A lower bound worked in full for CaBr₂ with Br1–Ca–Br2 at 120°, (4e, 4o)

The model geometry is linear, with these bond lengths in Å: each Ca–Br 2.60. From there the angle Br1–Ca–Br2 is set to 120°. H is the Coulomb Hamiltonian of 4 electrons in the 4 natural orbitals of a ¹A₁ CASSCF/def2-SVP solution, with 43 inner orbitals (17 a₁, 5 a₂, 6 b₁, 15 b₂) kept full.

Orbitals (C2v labels; main atomic weights; outer means beyond the valence shells):
1 (b₁): nonbonding π; Br 4p 97%
2 (a₁): nonbonding; Br 4p 93%
3 (b₁), 4 (a₁): outer Br d

With E_pq = Σ_σ a†_pσ a_qσ, and leaving out the constant energy of the nuclei and inner orbitals, H = Σ h_pq E_pq + ½ Σ (pq|rs)(E_pq E_rs − δ_qr E_ps). The integrals below, rounded to whole millihartrees (mEh), define this finite model, whose lower bounds say nothing about the continuum. Those not related to them by permutation symmetry are zero.
h₁₁ = −1156, h₂₂ = −1192, h₃₃ = −396, h₄₄ = −401, h₁₃ = 26, h₂₄ = −21
(11|11) = 278, (22|22) = 284, (33|33) = 274, (44|44) = 282, (11|22) = 255, (11|33) = 265, (11|44) = 264, (22|33) = 268, (22|44) = 275, (33|44) = 265
(12|12) = 13, (13|13) = 37, (14|14) = 27, (23|23) = 36, (24|24) = 45, (34|34) = 7
(11|13) = −6, (12|14) = −4, (12|23) = −8, (12|34) = −2, (13|22) = −14, (13|24) = −26, (13|33) = −11, (13|44) = −8, (14|23) = 15, (14|34) = −2, (22|24) = 17, (23|34) = 1, (24|33) = 7, (24|44) = 9

Enclose its lowest singlet energy E by a trial state and a certificate short enough to check.

Energy bounds are rounded outwards (lower ones down, upper ones up), and floors on eigenvalues and the certificate's constant are rounded down. Gaps come from the printed energies.

The determinant Φ with occupations |2200⟩ has E₀ = 2h₁₁ + 2h₂₂ + (11|11) + (22|22) + 4(11|22) − 2(12|12) = −3140. These orthogonal functions have its spin:
E₃₁E₄₂Φ, with squared norm 4 and coupling to Φ 4(13|24) − 2(14|23) = −134
E₄₂²Φ/2, with coupling to Φ (24|24) = 45, lies −2h₂₂ + 2h₄₄ − (22|22) + (44|44) − 4(11|22) + 4(11|44) + 2(12|12) − 2(14|14) = 1588 above it
E₃₁²Φ/2, with coupling to Φ (13|13) = 37
E₃₂²Φ/2, with coupling to Φ (23|23) = 36
E₄₁²Φ/2, with coupling to Φ (14|14) = 27
On Φ and these, H − E₀ has the lower triangle [0; −134, 6510; 45, −100, 1588; 37, −100, 0, 1522; 36, −26, 7, 13, 1574; 27, −26, 13, 7, 0, 1530]. The coefficients 1, 0.02, −0.03, −0.02, −0.02, −0.02 give E ≤ −3140 − 5.8948/1.0037 ≤ −3145.87. Full CI, which is numerically exact, gives E ≤ −3146.281, so the correlation energy E₀ − E is 6.281 mEh.

On 4 electrons, H is a sum over pairs of K = (h + h′)/3 + v, where h and h′ act on the pair's two electrons and v is their repulsion. A singlet has on average 3 singlet and 3 triplet pairs. Each costs at least K's lowest eigenvalue for its spin (the D condition). The normalized pair 11 has 2×(−1156)/3 + 278 = −492.7, and 12 has (−1156 − 1192)/3 + 255 ± 13. Here are K's blocks, as rounded lower triangles, each with a floor on its eigenvalues that was proved by exact elimination.
Singlet 11, 13, 22, 24, 33, 44: [−492.7; 3.8, −215.3; 13.0, −11.3, −510.7; −5.7, 13.0, 14.1, −211.0; 37.0, −3.3, 36.0, 1.4, 10.0; 27.0, −2.8, 45.0, 2.8, 7.0, 14.7] ≥ −521.1
Singlet 12, 14, 23, 34: [−514.7; −11.0, −228.0; −13.3, −28.0, −225.3; −11.0, −1.3, 1.0, 6.3] ≥ −516.1
Triplet 12, 14, 23, 34: [−540.7; −3.0, −282.0; −2.7, 24.0, −297.3; −41.0, 2.7, 1.0, −7.7] ≥ −543.9
Triplet 13, 24: [−289.3; −17.0, −301.0] ≥ −313.2
So E ≥ −3×521.1 − 3×543.9 = −3195.0, a gap of 776% of the correlation energy.

Holes give the Q condition. The full shell has the Fock elements F₁₁ = −1156 + 278 + 2×255 − 13 + 2×265 − 37 + 2×264 − 27 = 613, F₂₂ = −1192 + 284 + 2×255 − 13 + 2×268 − 36 + 2×275 − 45 = 594, F₃₃ = −396 + 274 + 2×265 − 37 + 2×268 − 36 + 2×265 − 7 = 1394, F₄₄ = −401 + 282 + 2×264 − 27 + 2×275 − 45 + 2×265 − 7 = 1410, F₁₃ = −25 and F₂₄ = 22, and the energy tr(h + F) = 866. Its 4 holes have −F for h and the same repulsion, and form 3 singlet and 3 triplet pairs.
Singlet 11, 13, 22, 24, 33, 44: [−130.7; 3.3, −367.0; 13.0, −11.3, −112.0; −5.7, 13.0, 13.7, −348.0; 37.0, −3.8, 36.0, 1.4, −655.3; 27.0, −2.8, 45.0, 2.4, 7.0, −658.0] ≥ −664.3
Singlet 12, 14, 23, 34: [−134.3; −11.3, −383.3; −13.7, −28.0, −358.7; −11.0, −1.7, 0.7, −662.7] ≥ −663.0
Triplet 12, 14, 23, 34: [−160.3; −3.3, −437.3; −2.3, 24.0, −430.7; −41.0, 2.3, 1.3, −676.7] ≥ −680.0
Triplet 13, 24: [−441.0; −17.0, −438.0] ≥ −456.6
So E ≥ 866 − 3×664.3 − 3×680.0 = −3166.9, a gap of 328%.

Subtracting squares first does better. Let γ_pq = ⟨E_pq⟩ and Γ_pq,rs = Σ_στ ⟨a†_pσ a†_qτ a_sτ a_rσ⟩ = Γ_qp,sr = Γ_rs,pq in a real state, so that ⟨H⟩ = Σ h_pq γ_pq + ½ Σ (pr|qs) Γ_pq,rs. ‖B‖² is ⟨B†B⟩ summed over any spin components, and P†_pq = a†_p↑a†_q↓ + a†_q↑a†_p↓ (one term if p = q).
s₁ = ‖P†₂₄ − 0.82P†₁₃ + 0.25P†₂₂‖² = 3.4073 − 0.6724γ₁₁ − 1.0625γ₂₂ − 0.6724γ₃₃ − γ₄₄ − 0.5γ₂₄ + 0.6724Γ₁₃,₁₃ + 0.6724Γ₁₃,₃₁ + 0.03125Γ₂₂,₂₂ + Γ₂₄,₂₄ + Γ₂₄,₄₂ − 0.41Γ₁₃,₂₂ − 1.64Γ₁₃,₂₄ − 1.64Γ₁₃,₄₂ + 0.5Γ₂₂,₂₄
s₂ = ‖P†₂₂ + 0.9P†₁₁ + 0.05P†₃₃ + 0.04P†₄₄‖² = 1.8141 − 0.81γ₁₁ − γ₂₂ − 0.0025γ₃₃ − 0.0016γ₄₄ + 0.405Γ₁₁,₁₁ + 0.5Γ₂₂,₂₂ + 0.00125Γ₃₃,₃₃ + 0.0008Γ₄₄,₄₄ + 0.9Γ₁₁,₂₂ + 0.045Γ₁₁,₃₃ + 0.036Γ₁₁,₄₄ + 0.05Γ₂₂,₃₃ + 0.04Γ₂₂,₄₄ + 0.002Γ₃₃,₄₄
s₃ = ‖P†₂₃ + 0.92P†₁₄ − 0.17P†₁₂‖² = 3.7506 − 0.8753γ₁₁ − 1.0289γ₂₂ − γ₃₃ − 0.8464γ₄₄ + 0.34γ₁₃ + 0.3128γ₂₄ + 0.0289Γ₁₂,₁₂ + 0.0289Γ₁₂,₂₁ + 0.8464Γ₁₄,₁₄ + 0.8464Γ₁₄,₄₁ + Γ₂₃,₂₃ + Γ₂₃,₃₂ − 0.3128Γ₁₂,₁₄ − 0.34Γ₁₂,₂₃ − 0.34Γ₁₂,₃₂ − 0.3128Γ₁₂,₄₁ + 1.84Γ₁₄,₂₃ + 1.84Γ₁₄,₃₂
s₄ = ‖E₂₄ − 0.93E₁₃ + 0.07E₄₂ − 0.06E₃₁‖² = 0.0036γ₁₁ + 0.0049γ₂₂ + 0.8649γ₃₃ + γ₄₄ + 0.8685Γ₁₃,₃₁ + 1.0049Γ₂₄,₄₂ + 0.1116Γ₁₁,₃₃ − 0.2502Γ₁₂,₃₄ − 1.8684Γ₁₄,₃₂ + 0.14Γ₂₂,₄₄
s₅ = ‖E₂₁ − 0.85E₁₂ − 0.04E₁₄‖² = γ₁₁ + 0.7225γ₂₂ + 0.0016γ₄₄ + 0.068γ₂₄ + 1.7225Γ₁₂,₂₁ + 0.0016Γ₁₄,₄₁ − 1.7Γ₁₁,₂₂ − 0.08Γ₁₁,₂₄ + 0.068Γ₁₂,₄₁
s₆ = ‖E₂₃ + 0.92E₁₄ + 0.05E₃₂ + 0.04E₄₁‖² = 0.0016γ₁₁ + 0.0025γ₂₂ + γ₃₃ + 0.8464γ₄₄ + 0.848Γ₁₄,₄₁ + 1.0025Γ₂₃,₃₂ + 0.0736Γ₁₁,₄₄ + 0.172Γ₁₂,₄₃ + 1.844Γ₁₃,₄₂ + 0.1Γ₂₂,₃₃
s₇ = ‖P†₁₁ − 0.9P†₂₂ − 0.01P†₄₄‖² = 1.8101 − γ₁₁ − 0.81γ₂₂ − 0.0001γ₄₄ + 0.5Γ₁₁,₁₁ + 0.405Γ₂₂,₂₂ + 0.00005Γ₄₄,₄₄ − 0.9Γ₁₁,₂₂ − 0.01Γ₁₁,₄₄ + 0.009Γ₂₂,₄₄
s₈ = ‖E₁₄ − 0.92E₂₃ + 0.01E₃₂ − 0.01E₄₁‖² = 0.0001γ₁₁ + 0.0001γ₂₂ + 0.8464γ₃₃ + γ₄₄ + 1.0001Γ₁₄,₄₁ + 0.8465Γ₂₃,₃₂ − 0.02Γ₁₁,₄₄ + 0.0384Γ₁₂,₄₃ − 1.8402Γ₁₃,₄₂ − 0.0184Γ₂₂,₃₃
s₉ = ‖E₁₃ + 0.93E₂₄ − 0.01E₃₁ − 0.01E₄₂‖² = 0.0001γ₁₁ + 0.0001γ₂₂ + γ₃₃ + 0.8649γ₄₄ + 1.0001Γ₁₃,₃₁ + 0.865Γ₂₄,₄₂ − 0.02Γ₁₁,₃₃ − 0.0386Γ₁₂,₃₄ + 1.8602Γ₁₄,₃₂ − 0.0186Γ₂₂,₄₄

In ⟨H⟩ − 40.7s₁ − 196s₂ − 50.1s₃ − 175s₄ − 95.6s₅ − 171s₆ − 1.6s₇ − 31s₈ − 29s₉, these coefficients change:
constant: −3.4073×40.7 − 1.8141×196 − 3.7506×50.1 − 1.8101×1.6 ≥ −685.05
γ₁₁: −1156 + 0.6724×40.7 + 0.81×196 + 0.8753×50.1 − 0.0036×175 − 95.6 − 0.0016×171 + 1.6 − 0.0001×31 − 0.0001×29 ≈ −1020.93
γ₂₂: −1192 + 1.0625×40.7 + 196 + 1.0289×50.1 − 0.0049×175 − 0.7225×95.6 − 0.0025×171 + 0.81×1.6 − 0.0001×31 − 0.0001×29 ≈ −970.27
γ₃₃: −396 + 0.6724×40.7 + 0.0025×196 + 50.1 − 0.8649×175 − 171 − 0.8464×31 − 29 ≈ −695.64
γ₄₄: −401 + 40.7 + 0.0016×196 + 0.8464×50.1 − 175 − 0.0016×95.6 − 0.8464×171 + 0.0001×1.6 − 31 − 0.8649×29 ≈ −693.55
γ₁₃: 52 − 0.34×50.1 ≈ 34.97
γ₂₄: −42 + 0.5×40.7 − 0.3128×50.1 − 0.068×95.6 ≈ −43.82
Γ₁₁,₁₁: 139 − 0.405×196 − 0.5×1.6 = 58.82
Γ₁₂,₁₂: 255 − 0.0289×50.1 ≈ 253.55
Γ₁₂,₂₁: 13 − 0.0289×50.1 − 1.7225×95.6 ≈ −153.12
Γ₁₃,₁₃: 265 − 0.6724×40.7 ≈ 237.63
Γ₁₃,₃₁: 37 − 0.6724×40.7 − 0.8685×175 − 1.0001×29 ≈ −171.36
Γ₁₄,₁₄: 264 − 0.8464×50.1 ≈ 221.6
Γ₁₄,₄₁: 27 − 0.8464×50.1 − 0.0016×95.6 − 0.848×171 − 1.0001×31 ≈ −191.57
Γ₂₂,₂₂: 142 − 0.03125×40.7 − 0.5×196 − 0.405×1.6 ≈ 42.08
Γ₂₃,₂₃: 268 − 50.1 = 217.9
Γ₂₃,₃₂: 36 − 50.1 − 1.0025×171 − 0.8465×31 ≈ −211.77
Γ₂₄,₂₄: 275 − 40.7 = 234.3
Γ₂₄,₄₂: 45 − 40.7 − 1.0049×175 − 0.865×29 ≈ −196.64
Γ₃₃,₃₃: 137 − 0.00125×196 ≈ 136.76
Γ₄₄,₄₄: 141 − 0.0008×196 − 0.00005×1.6 ≈ 140.84
Γ₁₁,₂₂: 13 − 0.9×196 + 1.7×95.6 + 0.9×1.6 = 0.56
Γ₁₁,₂₄: −8 + 0.08×95.6 ≈ −0.35
Γ₁₁,₃₃: 37 − 0.045×196 − 0.1116×175 + 0.02×29 = 9.23
Γ₁₁,₄₄: 27 − 0.036×196 − 0.0736×171 + 0.01×1.6 + 0.02×31 ≈ 7.99
Γ₁₂,₁₄: 0.3128×50.1 ≈ 15.67
Γ₁₂,₂₃: −16 + 0.34×50.1 ≈ 1.03
Γ₁₂,₃₂: −28 + 0.34×50.1 ≈ −10.97
Γ₁₂,₃₄: −52 + 0.2502×175 + 0.0386×29 ≈ −7.1
Γ₁₂,₄₁: −8 + 0.3128×50.1 − 0.068×95.6 ≈ 1.17
Γ₁₂,₄₃: 30 − 0.172×171 − 0.0384×31 ≈ −0.6
Γ₁₃,₂₂: −16 + 0.41×40.7 ≈ 0.69
Γ₁₃,₂₄: −4 + 1.64×40.7 ≈ 62.75
Γ₁₃,₄₂: 30 + 1.64×40.7 − 1.844×171 + 1.8402×31 ≈ −161.53
Γ₁₄,₂₃: −4 − 1.84×50.1 ≈ −96.18
Γ₁₄,₃₂: −52 − 1.84×50.1 + 1.8684×175 − 1.8602×29 ≈ 128.84
Γ₂₂,₂₄: 34 − 0.5×40.7 = 13.65
Γ₂₂,₃₃: 36 − 0.05×196 − 0.1×171 + 0.0184×31 ≈ 9.67
Γ₂₂,₄₄: 45 − 0.04×196 − 0.14×175 − 0.009×1.6 + 0.0186×29 ≈ 13.19
Γ₃₃,₄₄: 7 − 0.002×196 ≈ 6.61
Sharing each, unrounded, among its equal moments gives new integrals, and a new K.
Singlet 11, 13, 22, 24, 33, 44: [−562.98; −0.24, −505.91; 0.56, 0.49, −562.69; −0.25, −49.39, −0.68, −516.95; 9.23, −7.31, 9.67, 1.41, −190.25; 7.99, −2.83, 13.19, 2.40, 6.61, −180.68] ≥ −563.45
Singlet 12, 14, 23, 34: [−563.30; 1.12, −541.47; 0.86, 16.33, −549.17; −3.85, −4.17, 0.70, −191.06] ≥ −563.40
Triplet 12, 14, 23, 34: [−257.06; −0.05, −158.33; 0.17, −112.51, −125.64; −3.25, −0.17, 1.30, −205.06] ≥ −257.28
Triplet 13, 24: [−163.20; 112.14, −123.67] ≥ −257.31
So E ≥ −685.05 − 3×563.45 − 3×257.31 = −3147.33, a gap of 17%, and with the short trial state −3147.33 ≤ E ≤ −3145.87.

What each square buys, with the weights optimized afresh each time:
square | E ≥ with those up to it | E ≥ with all but it
s₁ | −3181.3 | −3158.3
s₂ | −3174.7 | −3173.0
s₃ | −3165.6 | −3152.6
s₄ | −3161.1 | −3157.6
s₅ | −3155.8 | −3157.9
s₆ | −3149.3 | −3154.3
s₇ | −3147.3 | −3149.3
s₈ | −3147.3 | −3147.3
s₉ | −3147.1 | −3147.3

A semidefinite program over all squares of aa, a†a† and a†a (DQG) certifies −3146.373 (a gap of 1.5%, in 0.02 s). Adding T1 and T2′, the sums of two squares of cubic operators whose three-electron terms cancel, gives −3146.282 (exact but for rounding).